Exact dimer ground states of a spin-½ chain with one dimer and a lone spin per cell

Each cell n ∈ ℤ has spins aₙ, bₙ and cₙ of length ½ (ħ = 1), in that order. With Tₙ = aₙ + bₙ,

H = D + λV, D = Σₙ 0.5 Tₙ², V = Σₙ [bₙ·Tₙ₊₁ − cₙ·Tₙ + 2 aₙ₊₁·Tₙ].

Singlets on these dimers have energy 0. Bracket the range −λ₋ ≤ λ ≤ λ₊ in which no state is lower.

Bounds are rounded outwards (lower ones down, upper ones up). Percentages come from the printed bounds.

If C is a spin, or a sum of spins, outside a dimer of total spin T, and has length at most ℓ, then −r T²/2 ≤ C·T ≤ ℓ T²/2, with r = 1 for ℓ = ½ and ℓ + 1 otherwise, the triplet being the worst case. H ≥ 0 as long as each dimer's term in D pays for its terms in λV.

For λ > 0, the terms of V, grouped by dimer, obey (bₙ₋₁ + aₙ₊₁)·Tₙ + aₙ₊₁·Tₙ − cₙ·Tₙ ≥ −(2 + 1 + 1/2) Tₙ²/2, so λ₊ ≥ 2/7. H is also the sum of the translates of

0.5 T₂² + λ[b₁·T₂ − c₂·T₂ + 2 a₃·T₂],

which on b₁…a₃ first turns negative at |λ| = 0.3090 for total spin 0, 0.3090 for 1 and 0.4698 for 2 (and no sooner for any other), so λ₊ ≥ 0.309.

Any state with ⟨λV⟩ < 0 wins once |λ| > ⟨D⟩/|⟨V⟩|. Trial states that gained little or nothing are left out. As a product state that repeats every cell, couple b₁ with a₂ to a singlet, so that ⟨b₁·a₂⟩ = −3/4; point c₁ up. Per cell this has ⟨D⟩ = 3/4 and ⟨V⟩ = −9/4, so λ₊ ≤ 1/3. Matrix-product states of bond dimension χ give λ₊ ≤ 0.8275/2.6185 ≤ 0.3161 (χ = 4) and 0.7748/2.4808 ≤ 0.3124 (χ = 8). Sharing each term among its copies in a cluster, equally or optimally, gives these lower bounds on λ₊:

best cluster tried of each length | equal shares | optimized | short of 0.3124 by | time
a₁…b₂ | 0.276 | 0.295 | 5.6% | 0.02 s
b₁…a₃ | 0.3090 | 0.3090 | 1.1% | 0.02 s
a₁…a₃ | 0.292 | 0.3090 | 1.1% | 0.03 s
c₁…a₄ | 0.292 | 0.3090 | 1.1% | 0.05 s
b₁…a₄ | 0.3092 | 0.3093 | 0.99% | 0.07 s
a₁…a₄ | 0.297 | 0.3094 | 0.96% | 0.2 s
c₁…a₅ | 0.297 | 0.3094 | 0.96% | 0.7 s
b₁…a₅ | 0.3105 | 0.3107 | 0.54% | 3 s

So 0.3107 ≤ λ₊ ≤ 0.3124. The lower bound comes from the row b₁…a₅, and the upper from the state with χ = 8, by separate certificates that are not printed.

For λ < 0, the terms of −V, grouped by dimer, obey cₙ·Tₙ − (bₙ₋₁ + aₙ₊₁)·Tₙ − aₙ₊₁·Tₙ ≥ −(1 + 1 + 1/2) Tₙ²/2, so λ₋ ≥ 2/5. H is also the sum of the translates of

0.5 T₂² + λ[b₁·T₂ − c₂·T₂ + 2 a₃·T₂],

which on b₁…a₃ first turns negative at |λ| = 0.8090 for total spin 0, 0.4292 for 1, 0.4292 for 2 and 1.0000 for 3, so λ₋ ≥ 0.429.

As a product state that repeats every cell, point a₁, b₁ up and c₁ down. Per cell this has ⟨D⟩ = 1 and ⟨V⟩ = 2, so λ₋ ≤ 1/2. The best state of a finite run, with singlets and unpolarized lone spins elsewhere, gives λ₋ ≤ 0.4935 on a₁…b₄ (total spin 3/2) and 0.4886 on a₁…c₄ (1). Matrix-product states give λ₋ ≤ 0.9882/2.2147 ≤ 0.4463 (χ = 4) and 0.9778/2.2021 ≤ 0.4441 (χ = 8). Clusters give these lower bounds on λ₋:

best cluster tried of each length | equal shares | optimized | short of 0.4441 by | time
a₁…b₂ | 0.3239 | 0.419 | 5.7% | 0.02 s
b₁…a₃ | 0.429 | 0.429 | 3.4% | 0.02 s
a₁…a₃ | 0.409 | 0.429 | 3.4% | 0.04 s
a₁…b₃ | 0.3539 | 0.429 | 3.4% | 0.06 s
a₁…c₃ | 0.407 | 0.431 | 2.9% | 0.07 s
a₁…a₄ | 0.416 | 0.4339 | 2.3% | 0.2 s
a₁…b₄ | 0.370 | 0.4345 | 2.2% | 0.8 s
b₁…a₅ | 0.433 | 0.4350 | 2.0% | 4 s

So 0.435 ≤ λ₋ ≤ 0.4441. The lower bound comes from the row b₁…a₅, and the upper from the state with χ = 8, by separate certificates that are not printed.